Weighted clusters for the SU(4) Heisenberg model on the pendant-spin dice lattice, J = (1, 1, 1)

SU(4) spins, each with four colours, sit on the infinite dice lattice with one extra site hanging from every site. Its 2D cell has six sites (A, B1, B2, C1, C2, D), and B1(1,0) is B1 shifted by (1,0) cells. Each cell's nine bonds form three symmetry classes:
class 1, J₁ = 1: A–B1, A–B1(1,0), A–B1(0,1), A–B2, A–B2(−1,0), A–B2(0,−1) (making a connected net)
class 2, J₂ = 1: B1–C2, B2–C1 (to the pendant sites, making dimers)
class 3, J₃ = 1: A–D (to the pendant sites, making dimers)
H = Σ J Pᵢⱼ counts each bond once. Pᵢⱼ swaps two sites' colours. Bound the ground-state energy per site, e.

Bounds are rounded outwards (lower ones down, upper ones up). Unless stated otherwise, gaps and percentages come from the printed numbers.

Let p₁, p₂, p₃ be the means of ⟨P⟩ over each class. Then e = p₁ + (1/3)p₂ + (1/6)p₃. The contents of Young diagrams with at most four rows show p₂ ≥ −1 on a bond and 6p₁ + p₃ ≥ −3 on a seven-arm star (A, B1, B2, D, B1(1,0), B1(0,1), B2(−1,0), B2(0,−1)). Multiplying by 1/3 and 1/6 and summing gives e ≥ −0.8334.

Any state bounds e from above. These repeat a unit along the given cell vectors, perhaps with commuting or disjoint gates on top, so that interval arithmetic can evaluate them on the infinite lattice.
optimized unit | repeated by | e ≤
six unentangled spins | (1,0) (0,1) | 10⁻⁶
three 8-site clusters | (2,0) (0,2) | −0.5922
three 8-site clusters joined by four 2-site gates | (2,0) (0,2) | −0.6146

For Anderson's cluster bound, spread one cell's total couplings, 6 for p₁, 2 for p₂ and 1 for p₃, over the matching terms in a cluster, to make an operator W. Averaged over its symmetry copies, ⟨W⟩ = 6e in the ground state, so e ≥ λ/6 for its lowest eigenvalue λ. The weights can be tuned, and other terms added with weights that cancel over equivalent places, since neither changes that average. These are four of 15 clusters tried with tuned weights, each the best trade-off of bound and simplicity in its size range, except III, picked as a weaker contrast:
I, a class-1 bond with four of its nine neighbours: A, B1, C2, D, A(−1,0), A(0,−1)
II, a class-1 bond with six of its nine neighbours: A, B1, C2, D, B2(−1,0), B2(0,−1), B1(1,0), B1(0,1)
III, B1 with its four neighbours and three further sites: B1, C2, A, A(−1,0), A(0,−1), D, D(−1,0), D(0,−1)
IV, A with its seven neighbours and one further site: A, B1, B2(−1,0), B2(0,−1), B2, B1(1,0), B1(0,1), D, C2

The table has certified lower bounds on e, with the number of free weights in brackets. The gap is from a row's best bound to the best trial state's energy, relative to 0.9896, that state's depth below the infinite-temperature energy 0.375.
cluster | sites | bonds by class | equal weights | tuned weights | added pair terms | added three-site terms | gap | seconds
I | 6 | 3+1+1 | −1.1558 | −1.0891 (1) | −1.0837 (3) | −1.0830 (6) | 47% | 0.2
II | 8 | 5+1+1 | −0.9161 | −0.8665 (2) | −0.8661 (7) | −0.8658 (18) | 25% | 0.9
III | 8 | 3+1+3 | −1.0693 | none free | none free | none free | 46% | 0.1
IV | 9 | 6+1+1 | −0.8254 | −0.8091 (3) | −0.8055 (12) | not run | 19% | 1
On IV, tuned weights close 7.7% of the gap from −0.8254 and added pair terms 1.7%.

Number the sites of IV from 1 to 9. Each row's terms share its weight evenly.
for | terms | equal weight | mean in a ground state of that W | tuned weight
p₁ | 1–2 | 1 | −0.095 | 1.62
p₁ | 1–3, 1–4 | 2 | −0.481 | 1.75
p₁ | 1–5 | 1 | −0.420 | 0.88
p₁ | 1–6, 1–7 | 2 | −0.517 | 1.75
p₂ | 2–9 | 2 | −0.987 | 2
p₃ | 1–8 | 1 | −0.467 | 1
Equal weights let p₁ be −0.517 on 1–6 but −0.095 on the equivalent 1–2. Tuning gives these two terms the weights 0.88 and 1.6, and both means become −0.325 in a mixture of the tuned W's lowest states. For the Young diagrams [4,3,1,1], [5,2,1,1], [4,2,2,1], [3,3,2,1], [6,1,1,1], W's lowest levels are −4.8546, −4.8518, −4.8090, −4.8063, −4.8000, and no other sector goes below the least of them. With these rounded weights, interval Cholesky factorization proves W ≥ −4.8547, so e ≥ −0.8092. The table's −0.8091 comes from a separate certificate, with the weights tuned to seven decimals.

That optimum still tells apart operators that the lattice makes equivalent. Added terms equalize the sets (a), (b) and (c) in turn, each the best of up to four tried, using eight of the nine further free weights.
set | added terms | mean just before its turn | weight
(a) | P on 2–8 | −0.022 | 0.059
(a) | P on 3–8, 4–8 | −0.377 | −0.015
(a) | P on 5–8 | −0.377 | −0.029
(a) | P on 6–8, 7–8 | −0.377 | −0.015
(b) | P on 2–6, 2–7 | 0.491 | 0.03
(b) | P on 3–4 | −0.052 | 0
(b) | P on 3–5, 4–5 | 0.205 | −0.03
(b) | P on 6–7 | −0.023 | 0
(c) | P on 2–3, 2–4 | 0.479 | 0.03
(c) | P on 3–7, 4–6 | −0.032 | 0
(c) | P on 5–6, 5–7 | −0.032 | −0.03
The six earlier weights are now 1.448, 1.768, 1.015, 1.769, 2, 1. With this rounding, W ≥ −4.8365, so e ≥ −0.8061, a gain of 0.0031. With unrounded weights, the three steps bring 56%, 7% and 38% of the gain (101% in all, owing to rounding). The table's −0.8055 comes from a separate certificate, with all twelve free weights tuned to seven decimals.

The best lower bound is the table's entry for IV with added pair terms, whose certificate isn't printed. So −0.8055 ≤ e ≤ −0.6146, which is 0.6146 to 0.8055 below the unentangled state's 0.
uncertified mean | optimum of cluster IV | best trial state | difference × coefficient in e
p₁ | −0.3280 | −0.1339 | 0.1941
p₂ | −0.9639 | −0.9630 | 0.0003
p₃ | −0.9366 | −0.9583 | −0.0036
The last column adds up to 0.1908, which differs from cluster IV's gap of 0.1909 owing to rounding.

Retuning cluster II, without added terms, at other values of J₂ gives these bounds, beside its uncertified means:
J₂ | e ≥ | p₁ | p₂ | p₃
0.25 | −0.6477 | −0.55 | −0.75 | −0.18
0.5 | −0.7154 | −0.53 | −0.86 | −0.26
0.75 | −0.7895 | −0.50 | −0.91 | −0.36
1.25 | −0.9453 | −0.42 | −0.96 | −0.78
1.5 | −1.0255 | −0.40 | −0.97 | −0.87
2 | −1.1875 | −0.39 | −0.98 | −0.90
Used as a trial state at another J₂, the original ground state has energy e + ((1/3)p₂)(J₂ − 1), which can't be below that row's bound. Since e ≤ −0.6146, J₂ = 0.25 gives p₂ ≤ (−0.6477 + 0.6146)/(−0.25) ≤ 0.133.